Building a superpotential for a Coulomb, logarithmic and linear potential for bottom–charm mesons, one function at a time

In the continuum in three dimensions, H = −0.4∇² + V(r), in GeV and GeV⁻¹, for a reduced mass of 1.25, with V(r) = −0.25/r + 0.2 ln r + 0.1r. Bound the lowest level E with ℓ = 2 and with ℓ = 4 by factorizing H. Errors are relative to the kinetic energy.

Bounds are rounded outwards (lower ones down, upper ones up). Errors come from the printed numbers, unless stated otherwise; those marked "under" are worst cases, rounded up.

For ℓ = 2 and any φ(r), let A = d/dr − 3/r + φ. On reduced radial functions H = 0.4A†A + L, where L = V + 0.4(φ′ + 6φ/r − φ²), so E ≥ inf L (Barta), as A†A ≥ 0. If the solution of Au = 0 has a finite norm and energy, it gives the upper bound ⟨L⟩. Maximizing inf L is a convex problem. Of 32 candidate terms, each step adds the one that does best and can be rounded and proved in interval arithmetic, with near ties going to the shorter formula. A few of the others, picked by rank, are compared with it, using unrounded and uncertified optima. The tables give each step's bounds, L at a few radii, and the time to round and prove the lower bound. Errors are measured from the middle of the node count's interval.

1. Alone, √(1 + r) leaves an error of 5.8%. Using a constant instead would make it 3.2 times as large, and using 1/(10 + r) instead would make it 4.7 times as large. With φ = 0.42√(1 + r), L = −0.25/r − 0.07056 + 0.02944r + 1.008√(1 + r)/r + 0.2 ln r + 0.084/√(1 + r) ≥ 0.861, tightest at r ≈ 3.7. Here u = r³ exp(−0.28(1 + r)^(3/2)).
2. Adding e^(−0.2r) removes 98% of the error. That gain would be 99.9% as large with 1/(5 + r), 82% with r e^(−0.5r) and under 1% with 1/r. With φ = 0.476√(1 + r) − 0.293e^(−0.2r), L = −0.25/r − 0.0906304 + 0.0093696r + 1.1424√(1 + r)/r + 0.2 ln r + 0.1115744√(1 + r)e^(−0.2r) + 0.0952/√(1 + r) − 0.7032e^(−0.2r)/r + 0.02344e^(−0.2r) − 0.0343396e^(−0.4r) ≥ 0.87938, tightest at r ≈ 2.7 and 5.2. Here u = r³ exp(−119(1 + r)^(3/2)/375 − 1.465e^(−0.2r)).
3. Adding r/(4 + r²) removes 78% of the error. That gain would be 92% as large with √(2 + r), 56% with r/√(1 + r²) and under 1% with 1/r. With φ = 0.4745√(1 + r) − 0.3329e^(−0.2r) + 0.1035r/(4 + r²), φ′ = 0.23725/√(1 + r) + 0.06658e^(−0.2r) − 0.1035(2 + r)(r − 2)/(4 + r²)² and L ≥ 0.879609, tightest at r ≈ 2.7 and 4.9.
4. Adding 1/(5 + r) removes 78% of the error. That gain would be 36% as large with r e^(−r²). With φ = 0.5√(1 + r) − 0.0243e^(−0.2r) + 0.0537r/(4 + r²) − 1.6706/(5 + r), φ′ = 0.25/√(1 + r) + 0.00486e^(−0.2r) − 0.0537(2 + r)(r − 2)/(4 + r²)² + 1.6706/(5 + r)² and L ≥ 0.87966, tightest at r ≈ 1.3, 2.9 and 5.5.
5. Adding a constant removes 41% of the error. That gain would be 103% as large with r e^(−0.25r²) (a longer formula, which leaves nearly the same error). With φ = 0.49999√(1 + r) + 0.006e^(−0.2r) + 0.044r/(4 + r²) − 1.8664/(5 + r) + 0.010096, φ′ = 0.249995/√(1 + r) − 0.0012e^(−0.2r) − 0.044(2 + r)(r − 2)/(4 + r²)² + 1.8664/(5 + r)² and L ≥ 0.8796661, tightest at r ≈ 2.9 and 4.9.

A validated node count gives 0.879674720 < E < 0.879674721, with a kinetic energy near 0.324.
step | lower | error | upper | error | L(1) | L(2.6) | L(3.7) | L(4.9) | L(7) | time
1 | 0.861 | 5.8% | 0.8809 | 0.38% | 1.194 | 0.881 | 0.862 | 0.875 | 0.926 | 10 ms
2 | 0.87938 | 0.091% | 0.8796760 | 0.00039% | 0.9013 | 0.87939 | 0.87951 | 0.87942 | 0.88042 | 30 ms
3 | 0.879609 | 0.020% | 0.879674819 | 0.000030% | 0.879642 | 0.879611 | 0.879659 | 0.879612 | 0.88072 | 60 ms
4 | 0.87966 | 0.0045% | 0.8796747220 | under 7×10⁻⁷% | 0.879888 | 0.879667 | 0.879672 | 0.879668 | 0.879748 | 90 ms
5 | 0.8796661 | 0.0027% | 0.8796747232 | under 1×10⁻⁶% | 0.880264 | 0.8796675 | 0.8796699 | 0.8796664 | 0.879795 | 0.2 s

Refitting without one term multiplies the final unrounded error by 130 (√(1 + r)), 1.0 (e^(−0.2r)), 6.5 (r/(4 + r²)), 7.5 (1/(5 + r)) and 1.7 (a constant). At step 5 the dual optimum (uncertified), the lowest-energy distribution that these terms can't rule out, puts probabilities 0.050, 0.484 and 0.466 at r ≈ 1.52, 2.90 and 4.86. Its ⟨r⟩ ≈ 3.74 and ⟨V⟩ ≈ 0.555 compare with the true 3.75 and 0.555.

For ℓ = 4, L = V + 0.4(φ′ + 10φ/r − φ²).

1. Alone, √(1 + r) leaves an error of 4.0%. Using a constant instead would make it 3.1 times as large, and using 1/(20 + r) instead would make it 4.2 times as large. With φ = 0.4√(1 + r), L = −0.25/r − 0.064 + 0.036r + 1.6√(1 + r)/r + 0.2 ln r + 0.08/√(1 + r) ≥ 1.202, tightest at r ≈ 5.5. Here u = r⁵ exp(−4(1 + r)^(3/2)/15).
2. Adding 1/(10 + r) removes 99.8% of the error. That gain would be 99% as large with e^(−0.1r). With φ = 0.4927√(1 + r) − 3.9458/(10 + r), L = −0.25/r − 0.097101316 + 0.002898684r + 1.9708√(1 + r)/r + 0.2 ln r + 0.09854/√(1 + r) + 1.555276528√(1 + r)/(10 + r) − 15.7832/(r(10 + r)) − 4.649415056/(10 + r)² ≥ 1.217863, tightest at r ≈ 4.5 and 7.1. Here u = r⁵ (10 + r)^(3.9458) exp(−4927(1 + r)^(3/2)/15000).
3. Adding e^(−r) removes 76% of the error. That gain would be 73% as large with √(10 + r). With φ = 0.49257√(1 + r) − 3.94106/(10 + r) − 0.0179e^(−r), φ′ = 0.246285/√(1 + r) + 3.94106/(10 + r)² + 0.0179e^(−r) and L ≥ 1.2178873, tightest at r ≈ 3.8 and 6.4.

A validated node count gives 1.217895099 < E < 1.217895101, with a kinetic energy near 0.395.
step | lower | error | upper | error | L(3) | L(4.1) | L(5.3) | L(6.7) | L(9) | time
1 | 1.202 | 4.0% | 1.2191 | 0.31% | 1.287 | 1.222 | 1.203 | 1.212 | 1.259 | 10 ms
2 | 1.217863 | 0.0081% | 1.217895127 | 6.8×10⁻⁶% | 1.218185 | 1.217869 | 1.217871 | 1.217865 | 1.217958 | 40 ms
3 | 1.2178873 | 0.0020% | 1.2178951023 | under 9×10⁻⁷% | 1.2178974 | 1.2178884 | 1.2178915 | 1.2178885 | 1.218050 | 80 ms

At step 2 the dual optimum (uncertified), the lowest-energy distribution that these terms can't rule out, puts probabilities 0.63 and 0.37 at r ≈ 4.34 and 7.24. Its ⟨r⟩ ≈ 5.41 and ⟨V⟩ ≈ 0.824 compare with the true 5.41 and 0.823.

These factorizations alone put the excitation energy between 0.338212 and 0.338230.